A particle in a polyiamond of 23 triangles

·· ·· ·· ·· ·· ·· ·· ▲A ·· ··
▲B ·· ▲C ·· ▲D ·· ▲E ▼F ▲G ▼H
▼I ▲J ▼K ▲L ▼M ▲N ▼O ▲P ▼Q ▲R
·· ▼S ·· ▼T ▲U ▼V ·· ▼W ·· ··

These equilateral triangles of side 1 are joined along their common edges. Bound the lowest eigenvalue λ₁ of the continuum −∇² with hard walls. Which corners limit the accuracy?

Bounds are rounded outwards (lower ones down, upper ones up), and the tabulated levels μ are rounded down. Gaps come from the printed bounds.

The area is 23√3/4, so Faber–Krahn gives λ₁ ≥ 1.824. Along the three lattice directions, chord lengths ℓ are at most (5, 3, 3) in Q; (5, 4, 2) in N and O; (5, 3, 2) in K, L and P. Each chord costs at least π²/ℓ², |∇ψ|² is 2/3 of the three squared derivatives' sum, and no triangle, listed or not, has a smaller Σ1/ℓ² than the first, so λ₁ ≥ (2π²/3)(1/25 + 1/9 + 1/9) ≥ 1.725.

Crouzeix–Raviart functions are linear on each triangle and match only at edge midpoints. Their lowest level μ obeys μu = 16u − 4s, where s sums u over the other edges of an edge's two triangles. By Collatz–Wielandt, the largest s/u for any positive u on the 24 inner edges bounds μ from below:

edge | u | s | s/u ≤
AF | 34 | 51 + 59 = 110 | 3.236
BI | 7 | 20 | 2.858
CK | 30 | 39 + 59 = 98 | 3.267
DM | 50 | 75 + 88 = 163 | 3.260
EF | 51 | 34 + 74 + 59 = 167 | 3.275
EO | 74 | 51 + 98 + 93 = 242 | 3.271
FG | 59 | 34 + 51 + 39 + 68 = 192 | 3.255
GH | 39 | 59 + 68 = 127 | 3.257
GQ | 68 | 59 + 39 + 79 + 45 = 222 | 3.265
IJ | 20 | 7 + 39 + 18 = 64 | 3.200
JK | 39 | 30 + 20 + 18 + 59 = 127 | 3.257
JS | 18 | 20 + 39 = 59 | 3.278
KL | 59 | 30 + 39 + 75 + 48 = 192 | 3.255
LM | 75 | 50 + 59 + 48 + 88 = 245 | 3.267
LT | 48 | 59 + 75 + 23 = 157 | 3.271
MN | 88 | 50 + 75 + 98 + 65 = 288 | 3.273
NO | 98 | 74 + 88 + 65 + 93 = 320 | 3.266
NV | 65 | 88 + 98 + 27 = 213 | 3.277
OP | 93 | 74 + 98 + 79 + 53 = 304 | 3.269
PQ | 79 | 68 + 93 + 53 + 45 = 259 | 3.279
PW | 53 | 93 + 79 = 172 | 3.246
QR | 45 | 68 + 79 = 147 | 3.267
TU | 23 | 48 + 27 = 75 | 3.261
UV | 27 | 65 + 23 = 88 | 3.260

So μ ≥ 16 − 4×259/79 = 228/79, from PQ. Liu's bound 1/λ₁ ≤ 1/μ + (0.1893h)² allows for what such functions miss on triangles of side h. With h = 1 it gives λ₁ ≥ 2.615. From above, take a continuous piecewise linear ψ with these values on the lattice with h = 1/2, where dots lie on the wall:

                                 ·
                               ·   ·
     ·       ·       ·       ·   6   ·   ·   ·
   ·   ·   ·   ·   ·   ·   ·  13  14   7   ·
 ·   0   ·   1   ·   4   ·  14  20  15   ·
   ·   0   1   4   8  10  11  16  15   7   ·
     ·   0   ·   6  10   9   ·   7   ·   ·   ·
       ·   ·   ·   5   6   ·   ·   ·
         ·       ·   ·   ·       ·

With Σψ² = 2447 and Σψψ′ = 5243 over neighbouring pairs, λ₁ ≤ 32(7341 − 5243)/(7341 + 5243) ≤ 5.336. On finer meshes, the same two methods give:

h | edges | μ | lower | upper | gap/upper | time
1/2 | 117 | 3.8149 | 3.688 | 5.326 | 31% | 8 ms
1/4 | 510 | 4.177 | 4.138 | 4.717 | 12% | 10 ms
1/8 | 2124 | 4.3207 | 4.310 | 4.529 | 4.8% | 40 ms
1/16 | 8664 | 4.378 | 4.375 | 4.462 | 1.9% | 0.4 s (also bounding λ₂ to λ₅)

The finest mesh also proves λ₂ ≥ ρ = 5.36. For a normalized trial state u of energy Λ < ρ and a field σ with div σ = −Λu, let η² = ∫|σ − ∇u|². Lehmann–Goerisch gives 1/λ₁ ≤ 1/Λ + ρη²/(Λ²(ρ − Λ)).

degree | triangles | η² | lower | upper Λ | gap/upper | time
2 | 92 | 0.152 | 3.72 | 4.53 | 18% | 10 ms
4 | 92 | 0.0395 | 4.22 | 4.45 | 5.2% | 10 ms
2 | 252, graded | 0.024 | 4.30 | 4.44 | 3.2% | 20 ms
4 | 412, graded | 0.00019 | 4.4171 | 4.41827 | 0.026% | 80 ms

At a corner of angle θ, ψ grows as r to the power 180°/θ. With degree 4 and no grading, the small triangles that touch singular corners hold these shares of η²:

corner shared by | angle | exponent | share
NOPVW | 300° | 3/5 | 39.1%
DEMNO | 300° | 3/5 | 34.4%
CDKLM | 300° | 3/5 | 10.7%
JKLST | 300° | 3/5 | 4.7%
PQRW | 240° | 3/4 | 3.9%
GHQR | 240° | 3/4 | 3.3%
AFGH | 240° | 3/4 | 2.9%
BCIJK | 300° | 3/5 | 0.7%
the other three together | – | – | <0.1%

The rest of the mesh holds 0.3%.